Branching on symmetry in a 2-RDM bound: 7 electrons in 6 orbitals of the radical cation of formaldonitrone with its C–H5 bond stretched to 1.25 Å

CH₃NO⁺, the radical cation of formaldonitrone (SMILES C=[NH+][O-]), with its C–H5 bond stretched from 1.09 to 1.25 Å. It lies in the xy plane. Bond lengths in Å: C–N 1.33; N–O 1.22. We keep 7 electrons in 6 atom-centred combinations of ROHF/cc-pVDZ orbitals of the doublet, and freeze the other 16. They are 1 = pz(C), 2 = pz(N), 3 = pz(O), 4 = p(O), 5 = sp(C→H5), 6 = s(H5).

H = Σ h_pq E_pq + ½ Σ (pq|rs)(E_pq E_rs − δ_qr E_ps), where E_pq = a_p†a_q + b_p†b_q, and a and b annihilate up and down electrons. Our bounds are for this finite model, defined by these rounded integrals, with h_pq = h_qp, (pq|rs) = (qp|rs) = (rs|pq) and all others zero. All energies are in millihartree.
h11 = −2586, h22 = −3038, h33 = −3408, h44 = −3395, h55 = −2767, h66 = −2126, h12 = −109, h13 = 10, h23 = −142, h45 = 25, h56 = −315
(11|11) = 617, (11|22) = 350, (11|33) = 225, (11|44) = 231, (11|55) = 602, (11|66) = 350, (22|22) = 741, (22|33) = 381, (22|44) = 376, (22|55) = 328, (22|66) = 226, (33|33) = 835, (33|44) = 731, (33|55) = 209, (33|66) = 154, (44|44) = 791, (44|55) = 215, (44|66) = 157, (55|55) = 796, (55|66) = 470, (66|66) = 783
(12|12) = 6, (14|14) = 1, (15|15) = 66, (16|16) = 3, (23|23) = 5, (24|24) = 1, (25|25) = 2, (34|34) = 40, (45|45) = 1, (56|56) = 14
(11|12) = −6, (11|13) = 5, (11|23) = −4, (11|45) = 4, (11|46) = −1, (11|56) = −11, (22|12) = −13, (22|13) = −2, (22|23) = −2, (22|45) = −4, (22|46) = −2, (22|56) = −5, (33|12) = −4, (33|13) = −2, (33|23) = −4, (33|46) = −5, (33|56) = −4, (44|12) = −4, (44|13) = −1, (44|23) = −3, (44|46) = −5, (44|56) = −5, (55|12) = −12, (55|13) = 5, (55|23) = −5, (55|45) = 9, (55|56) = 4, (66|12) = −5, (66|13) = 2, (66|23) = −3, (66|45) = 5, (66|46) = 1, (66|56) = 20
(12|13) = −1, (12|45) = −1, (14|15) = −2, (15|16) = 1, (15|25) = −5, (15|35) = 1, (46|56) = 1

We want a narrow window on the energy E of the lowest doublet. Does symmetry help more than further positivity conditions? The variational 2-RDM (two-electron reduced density matrix) lower bound, or bootstrap, is a semidefinite program. Its unknowns are the one- and two-body moments (expectation values), and it minimizes ⟨H⟩ under conditions that the true state meets. The moments that it finds, the minimizer, need not be those of any state. They can be taken real, and averaged over spin rotations and the changes of orbitals' signs that leave H unchanged. For an open shell, averaging over rotations makes the program smaller but the bound weaker. We start with the sum rules ⟨N⟩ = 7, ⟨E_pq N⟩ = 7⟨E_pq⟩ and ⟨S²⟩ = ¾, and with ⟨O†O⟩ ≥ 0 for every O that removes two electrons (the P condition), adds two (Q) or moves one (G). Our plan from the start is to branch on a symmetry. In the first step we compare that with some cheap conditions, and then we set a target for the gap. At each later step we try further conditions, going on to larger ones, up to a limit, if none gains much. We shortlist them by their results, and from that list keep the cheapest that meets the target, or else the cheapest that gains at least two thirds as much as the best.

For orbital 1, say, α1 = a1†a1, β1 = b1†b1, α1′ = 1 − α1, n1 = E11, m1 = 2 − n1, q1 = n1 − 1, S1 is its spin, and s1 projects on single occupation. A configuration lists the number of electrons in each orbital. The upper bound comes from a trial state, here the lowest doublet eigenvector, at −14119.528. Its main configurations, with their weights rounded down, are 111211 29.1%, 021211 18.6%, 111220 14.0%, 021220 11.2%, 111202 5.7%, 012211 3.3%. Numbers are computed in floating point unless they are called proved. Proved bounds are rounded outwards. Unproved energies and gains can be off by 1 in their last digit, as we round them so that they add up. Working uses the printed numbers, an expectation value given without working uses the unrounded moments, and a 0 may be a small number rounded.

Step 1. P, Q and G give −14128.689, which leaves a gap of 9.161. We show a few of the moments, rounded, in units of 10⁻⁴. We mostly pick ones that differ a lot from the trial state's, or that a test below depends on.
moment | meaning | trial state | minimizer
m4 | holes in p(O) | 36 | 218
S1·S2 | spin correlation of pz(C) and pz(N) | −2848 | −2900
S1·S5 | spin correlation of pz(C) and sp(C→H5) | 195 | 372
S2·S3 | spin correlation of pz(N) and pz(O) | −2010 | −2257
S3·S6 | spin correlation of pz(O) and s(H5) | −68 | 88
E32 | an electron from pz(N) to pz(O) | 4995 | 5137
E51² | a pair from pz(C) to sp(C→H5) | −182 | −423
Against the trial state, the minimizer changes the terms of H that move no electrons by −11.81. Among the others, it saves most on moving an electron from pz(N) to pz(O) (−4.57), then a pair from pz(C) to sp(C→H5) (−1.58).

To find the numbered tests, we scan thousands of simple inequalities at the minimizer, and pick a few that it breaks, favouring short ones with a large estimated gain.

(1) X = α1 + α2 + α3 − 1 takes integer values, so X(X − 1) ≥ 0.
⟨½X(X − 1)⟩ = ⟨1 − α1 − α2 − α3 + α1α2 + α1α3 + α2α3⟩ = 10000 − 3180 − 6491 − 5428 + 550 + 2009 + 2482 = −58, which is impossible. The trial state gives 5.3.

Erdahl's T1 condition is ⟨O†O + OO†⟩ ≥ 0 for any sum O of products of three annihilators. The three-body terms cancel. T2 is like T1, but for products of a creator followed by two annihilators. T2′ extends T2 by letting each of its two squares add its own single annihilators, on any of the same orbitals, to O. Braces limit O to some orbitals. Three sets in braces give the orbitals for each of O's three factors. Doublet or quartet limits O to that spin.
A condition's cost is its number of Lagrange multipliers: one for an equation or inequality, and r(r + 1)/2 for each spin block with r rows, which makes 2034 for P, Q and G. Its least eigenvalue is that of its matrix at the current minimizer, in the moments' units, with a row for each distinct product of operators. Its gain is the rise in the bound when we add it and solve again.
To search for good orbitals for a type of condition, we estimate the gains of many choices, solve with up to three of the most promising, and list the best. Other candidates may just take the orbitals of a numbered test. In all we solve with 12 conditions, and list 5.
condition | cost | least eigenvalue | gain
(1) alone | 1 | – | 0.744
T1 on {2}{1,2}{1,3} | 16 | −59 | 1.066
quartet T1 on {1,2,3,5,6} | 55 | −60 | 1.062
T2′ on {1,2} | 81 | 127 | 0.000
T2 on {1,2,3}†{3}{1,2} | 99 | −159 | 1.095

Now consider symmetry. Every term of H changes the number of electrons in {1,2,3} by an even amount, so an eigenstate can be taken to have a definite parity there, which is that of the number of singly occupied orbitals.
{1,2,3} is odd in the trial state, which requires four inequalities. The minimizer does worst on 1 − s1 + s2 − s3 ≥ 0, with ⟨1 − s1 + s2 − s3⟩ = 10000 − 5934 + 5864 − 8238 = 1692, which passes this test.

We can ask that a few orbitals have a positive reduced density matrix, with only the electron numbers and spins that the other orbitals can complete. Its higher moments are new unknowns, shared with any other condition on those orbitals.
We can add the density matrix of such a set with both parities, or branch: solve once with only its even states and once with only its odd ones, and take the lower of the two bounds.
orbitals | both parities | even | odd | gain
{1,2,3} | −14125.482 | −14070.529 | −14125.144 | 3.545
As planned, we branch on {1,2,3}, which gains more than the best of the conditions above, though we put a low cap on their cost. The density matrix with both parities already gives 3.207 of that gain. Adding all of T1 instead would gain 6.937 at a cost of 2695. The even branch is already above the trial state, so only the odd one needs more work, and its gap is 5.616. We set a target of 0.5. From now on, a density matrix keeps only the states that can occur in that branch.

Step 2.
moment | meaning | trial state | minimizer
q1q5 | excess electrons in pz(C) times excess electrons in sp(C→H5) | −998 | −1164
S1·S5 | spin correlation of pz(C) and sp(C→H5) | 195 | 423
S1·S6 | spin correlation of pz(C) and s(H5) | −211 | −454
S5·S6 | spin correlation of sp(C→H5) and s(H5) | −4342 | −4362
E32 | an electron from pz(N) to pz(O) | 4995 | 5084

The negative eigenvalues of the whole T1 matrix, over spin orbitals, add up to −1154 in those units, with most weight on products of the orbitals 156 (16%), 356 (7%), 256 (7%) and 566 (5%). Those of T2 add up to −5671, led by 1†56 (4%), 5†56 (4%), 2†56 (4%) and 6†56 (4%).

(2) X = α1 + α5 + α6 − 1 takes integer values, so X(X − 1) ≥ 0.
⟨½X(X − 1)⟩ = ⟨1 − α1 − α5 − α6 + α1α5 + α1α6 + α5α6⟩ = 10000 − 3172 − 6028 − 3991 + 1950 + 1200 + 28 = −13, which is impossible. The trial state gives 3.7.

(3) This tests the spins and occupations of pz(C), sp(C→H5) and s(H5) with the T2 operators u = b5†a5a6, v = b1†a1a6 and w = b5†a4a5, writing (u,v) for ⟨u†v + vu†⟩.
(u,u) = ⟨α5β5′α6 + α5′β5α6′⟩ = ⟨β5 − α5β5 + α5α6 − β5α6⟩ = 6028 − 3117 + 28 − 2936 = 3
(v,v) = ⟨α1β1′α6 + α1′β1α6′⟩ = ⟨β1 − α1β1 + α1α6 − β1α6⟩ = 3172 − 234 + 1200 − 1502 = 2636
(w,w) = ⟨α4α5β5′ + α4′α5′β5⟩ = ⟨α5 − α4′α5 + α4′β5 − α5β5⟩ = 6028 − 35 + 30 − 3117 = 2906
(u,v) = ⟨−a1†b5†b1a5⟩ = 282
(u,w) = ⟨−a6†a4α5 + a6†a4β5⟩ = −367 + 249 = −118
(v,w) = 0
For O = 20u − 2v + w, (O,O) = 400(3) + 4(2636) + 2906 − 80(282) + 40(−118) − 4(0) = −12630, which is impossible. The trial state gives 5389.

A density matrix has a row for each allowed state. Higher moments are chosen to make the least eigenvalue as large as possible, even where kept conditions share them.
We solve with 14 conditions, and list 9.
condition | cost | least eigenvalue | gain
(3) with any coefficients | 6 | −31 | 1.306
T1 on {1}{6}{4,5,6} | 18 | −36 | 1.963
(2) for every choice of orbitals | 20 | – | 0.100
doublet T2 on {5,6}†{1}{5,6} | 36 | −52 | 0.433
T1 on {1,5,6} | 37 | −35 | 1.646
T2 on {1,2,3}†{3}{1,2} | 99 | 8.3 | 0.000
T2 on {4,5,6}†{1}{5,6} | 99 | −52 | 1.719
density matrix of {1,5,6} | 99 | −5.0 | 3.159
T2 on {1,5}†{1,5}{4,6} | 172 | −31 | 1.363
We keep the density matrix of {1,5,6}, and the gap falls to 2.457.

Step 3.
moment | meaning | trial state | minimizer
S1·S5 | spin correlation of pz(C) and sp(C→H5) | 195 | 264
S1·S6 | spin correlation of pz(C) and s(H5) | −211 | −294
E32 | an electron from pz(N) to pz(O) | 4995 | 5029
E54n5 | an electron from p(O) to sp(C→H5), times electrons in sp(C→H5) | −346 | −459
E54E65 | electrons from p(O) to sp(C→H5) and from sp(C→H5) to s(H5) | −805 | −1066

The negative eigenvalues of T1 add up to −726, led by 156 (14%), 356 (11%), 256 (9%) and 136 (4%). Those of T2 add up to −3246, led by 1†56 (4%), 2†56 (3%), 6†56 (3%) and 5†56 (3%).

(4) This tests the amplitude for moving an electron from sp(C→H5) to s(H5) with the T2 operators u = b5†a4a6, v = b5†a4a5, w = b5†a5a6 and x = b1†a1a4.
(u,u) = ⟨α4β5′α6 + α4′β5α6′⟩ = ⟨α6 + α4′β5 − α4′α6 − β5α6⟩ = 1060
(v,v) = ⟨α4α5β5′ + α4′α5′β5⟩ = ⟨α5 − α4′α5 + α4′β5 − α5β5⟩ = 2899
(w,w) = ⟨α5β5′α6 + α5′β5α6′⟩ = ⟨β5 − α5β5 + α5α6 − β5α6⟩ = 22
(x,x) = ⟨α1β1′α4 + α1′β1α4′⟩ = ⟨α1 − α1β1 − α1α4′ + β1α4′⟩ = 2928
(u,v) = ⟨a6†a5 − a6†a5α4′ − a6†a5β5⟩ = 1758
(u,w) = ⟨−a5†a4β5 + a5†a4α6⟩ = −79
(u,x) = ⟨a6†b1†b5a1⟩ = 33
(v,w) = ⟨−a6†a4α5 + a6†a4β5⟩ = −145
(v,x) = ⟨a1†b5†b1a5⟩ = −176
(w,x) = 0
For O = 19u − 12v − 7w − x, (O,O) = 361(1060) + 144(2899) + 49(22) + 2928 − 456(1758) − 266(−79) − 38(33) + 168(−145) + 24(−176) + 14(0) = −6350, which is impossible. The trial state gives 4427. Mixing in 6350/10777 ≈ 59% of the trial state would repair it, so alone it can close at most that much of the gap.

We solve with 22 conditions, and list 10.
condition | cost | least eigenvalue | gain
(4) alone | 1 | – | 0.116
T1 on {1}{6}{4,5,6} | 18 | −5.4 | 0.211
quartet T2 on {4,5}†{4,6}{5,6} | 21 | −11 | 0.082
doublet T2 on {4,6}†{5,6}{5,6} | 36 | −5.6 | 0.021
T1 on {4,5,6} | 37 | −4.9 | 0.021
T1 on {6}{1,4,5}{1,5,6} | 72 | −14 | 0.402
T1 on {4,6}{1,5,6}{1,5,6} | 130 | −18 | 0.457
T1 on {1,4,5,6} | 220 | −19 | 0.516
density matrix of {1,4,5,6} | 230 | −2.7 | 1.085
T2 on {4,5,6}†{1,5,6}{1,5,6} | 423 | −19 | 0.188
We keep the density matrix of {1,4,5,6}, and the gap falls to 1.372.

Step 4.
moment | meaning | trial state | minimizer
S1·S5 | spin correlation of pz(C) and sp(C→H5) | 195 | 251
S1·S6 | spin correlation of pz(C) and s(H5) | −211 | −277
S3·S5 | spin correlation of pz(O) and sp(C→H5) | 71 | −4
E32 | an electron from pz(N) to pz(O) | 4995 | 5033
E54 | an electron from p(O) to sp(C→H5) | −479 | −527
Against the trial state, the minimizer changes the terms of H that move no electrons by −1.68. Among the others, it saves most on moving an electron from pz(N) to pz(O) (−1.25).

The negative eigenvalues of T1 add up to −785, led by 156 (17%), 356 (12%), 256 (11%) and 136 (6%). Those of T2 add up to −3497, led by 1†56 (3%), 3†56 (3%), 5†56 (3%) and 5†15 (3%).

We solve with 29 conditions, and list 12. From a long list like this one we also drop some at random, but never the best of all.
condition | cost | least eigenvalue | gain
quartet T2 on {1,2,3,5,6}†{1,6}{5,6} | 120 | −23 | 0.016
T1 on {1,2,5,6} | 220 | −50 | 0.058
doublet T2 on {1,2,3}†{4,5}{5,6} | 231 | −54 | 0.050
T2 on {5,6}†{5,6}{1,2,3} | 378 | −65 | 0.062
T2′ on {3,5,6} | 606 | −18 | 0.002
T1 on {1,2,5}{1,3,5,6}{2,3,5,6} | 796 | −60 | 0.251
T2 on {4,5,6}†{5,6}{1,2,3} | 837 | −65 | 0.070
T1 on {1,2,3,5,6} | 875 | −65 | 0.286
quartet T2 on {1,2,3,5,6}†{1,2,5}{2,3,5,6} | 1035 | −46 | 0.106
quartet T2 on {1,2,3,4,5,6}†{1,3,5,6}{2,3,5,6} | 1830 | −75 | 0.125
doublet T2 on {1,2,3,5,6}†{1,2,5}{1,5,6} | 2485 | −65 | 0.065
all of T1 | 2695 | −68 | 0.517
We keep all of T1, and the gap falls to 0.855.

Step 5.
moment | meaning | trial state | minimizer
S1·S6 | spin correlation of pz(C) and s(H5) | −211 | −251
S2·S5 | spin correlation of pz(N) and sp(C→H5) | −118 | −152
S2·S6 | spin correlation of pz(N) and s(H5) | 110 | 147
E21 | an electron from pz(C) to pz(N) | 7073 | 7083
E54 | an electron from p(O) to sp(C→H5) | −479 | −512

The negative eigenvalues of T2 add up to −149, led by 1†13 (6%), 1†12 (5%), 3†12 (5%) and 2†12 (5%).

We solve with 4 conditions, and list 3.
condition | cost | least eigenvalue | gain
density matrices of {1,2,3,5} and {1,2,3,6} | 464 | −0.75 | 0.473
T2 on {1,2,3,4,6}†{1,2,3,5}{1,2,3,5} | 3705 | −4.7 | 0.090
T2′ on {1,2,3,4,5,6}†{1,2,3,4}{1,2,3,4} | 6552 | −5.2 | 0.082
We keep the density matrices of {1,2,3,5} and {1,2,3,6}, and the gap falls to 0.382.

That meets the target. Without branching, the same additions and the density matrix of {1,2,3} with both parities would leave 0.448. For comparison, the odd branch would leave 1.264 with all of T1 at a cost of 2695, or 0.148 with all of T2′ at a cost of 30201.

For the member of the multiplet with Sz = S, which S₊ annihilates, instead of the average over rotations, P, Q and G alone would cost 5772 and leave an energy gap of 3.192.

For the conditions that we kept, the Lagrange multipliers write H as a constant plus terms with nonnegative expectation values (a sum-of-squares certificate, too long to print). Rounding them and the trial state, checking in exact arithmetic and rounding the result outwards proves that the even branch is at least −14070.529, and that −14119.910 ≤ E ≤ −14119.527.
Evaluating the certificate in the trial state shows where the remaining gap is, rounded so as to add up: 0.027 in Q, 0.153 in G, 0.005 in the density matrix of {1,5,6}, 0.042 in the density matrix of {1,4,5,6}, 0.075 in all of T1 and 0.080 in the density matrices of {1,2,3,5} and {1,2,3,6}. The other conditions have under 0.001 each.